Ground-state energy of a 1:2 mixture of vortices with Z = 1 and 8 in 2 dimensions

Classical vortices of the species P and Q, with charges Z = 1 and 8, fill a plane in the proportions 1:2. The pair energy is −Z_i Z_j ln r. A rigid background of charge density −1 neutralizes them, so a formula unit takes the area 17. Bound E₀, the infimum of the energy per formula unit PQ₂ over all periodic arrangements, with any cell.

Bounds are rounded outwards (lower ones down, upper ones up). Gaps and other differences come from the printed bounds.

Spread each charge over a disc of radius a. That can only lower the repulsions, and the smeared system's field energy is nonnegative. Undoing the self-energy and the change in the background's attraction leaves (Z²/2)(ln a − 1/4) − πZa²/4 per particle (Onsager, Lieb and Narnhofer). With one radius for all, the best area is ΣZ²/ΣZ = 129/17, so a = 1.554 and E₀ ≥ −19.94 (bounds use the unrounded a). It's better to let each cover just the background that it neutralizes, which gives Z²(½ ln a − 3/8):
species | a | bound per particle | number
P | 0.56419 | −0.66119 | 1
Q | 1.5958 | −9.04462 | 2
The sum is E₀ ≥ −18.7505.

Neutral crystals can coexist as thick slabs, and their energies add. The table gives Ewald energies per particle. It has the pure crystals and the best compounds tried (overall or for this composition), whose free parameters are tuned within a range.
formula | structure type | if unmixed | change | value, at most
P | triangular | – | – | −0.66055871
Q | triangular | – | – | −9.00469304
PQ | checkerboard | −4.83262588 | 0.0026 | −4.83000471
PQ₂ | double rows (b/a = 3.74) | −6.22331493 | 0.0028 | −6.22051605
PQ₂ | snub square | −6.22331493 | 0.0037 | −6.21965334
PQ₂ | Lieb | −6.22331493 | 0.19 | −6.03718062
P₆Q | triangles in triangles | −1.85257790 | −0.0044 | −1.85699674
The lowest combination with the right composition is (11/6) Q + (1/6) P₆Q, with E ≤ −18.6751. Here P₆Q is p6mm with a = 4.021, Q at (0, 0), P at (0.422, 0.844). This state is 0.0754 above the better smearing bound. Overlaps account (from unrounded values) for 0.1% (P–P), 0.3% (P–Q) and 12.2% (Q–Q), and field energy for the rest.

More generally, replace each pair energy by a smooth h_ij(r) that is no larger. If the matrix of Fourier transforms ĥ_ij(k) is positive semidefinite, the sum of h over all pairs and self-pairs is a sum of squares over k, so keeping k = 0 alone gives E₀ ≥ [Σ n_i n_j ∫(h_ij − v_ij)/17 − Σ n_i h_ii(0)]/2, where n = 1, 2 and v_ij is the true pair energy. A semidefinite program takes h_ij as a Gaussian-smoothed pair energy plus a polynomial in r² times a Gaussian, and interval arithmetic verifies it. Its dual is the relaxed optimum, a set of neighbour shells (uncertified, and counted only above 0.02 neighbours) that no crystal need have. The uniform discs aren't among these functions, which is why a low degree can do worse. The table has the nearest shell of each kind of pair. Gaps are relative to ΣZ² = 129, the coupling of a formula unit.
method | P around P | Q around P | Q around Q | lower bound | gap | seconds (per Gaussian width)
one radius | – | – | – | −19.94 | 0.98% | –
own radii | – | – | – | −18.7505 | 0.058% | –
degree 3 | 3.35 at 1.34 | 3.71 at 2.25 | 6.01 at 3.10 | −18.979 | 0.24% | 0.2
degree 7 | 0.24 at 1.03 | 3.67 at 2.07 | 5.55 at 3.07 | −18.7236 | 0.038% | 0.3
degree 15 | 0.34 at 1.04 | 3.56 at 2.07 | 5.53 at 3.07 | −18.7151 | 0.031% | 0.8
degree 25 | 0.32 at 1.04 | 3.56 at 2.06 | 5.53 at 3.07 | −18.7145 | 0.031% | 1.4
So −18.7145 ≤ E₀ ≤ −18.6751. For comparison, Q has 6 Q around Q at 3.04; P₆Q has 2 P around P at 1.07, 2 Q around P at 2.08 and 6 Q around Q at 4.02.

Do the species mix? For one species with Z = 1 at density 1, the same method proves an energy ε of at least −0.6605588 per particle. By scaling, a fully separated state, whatever its crystals, has E ≥ Σ n Z²(ε + ¼ ln Z) ≥ −18.6700, and the pure crystals above give E ≤ −18.6699. The combination above is lower, so mixing saves between 0.0051 and 0.0446 per formula unit.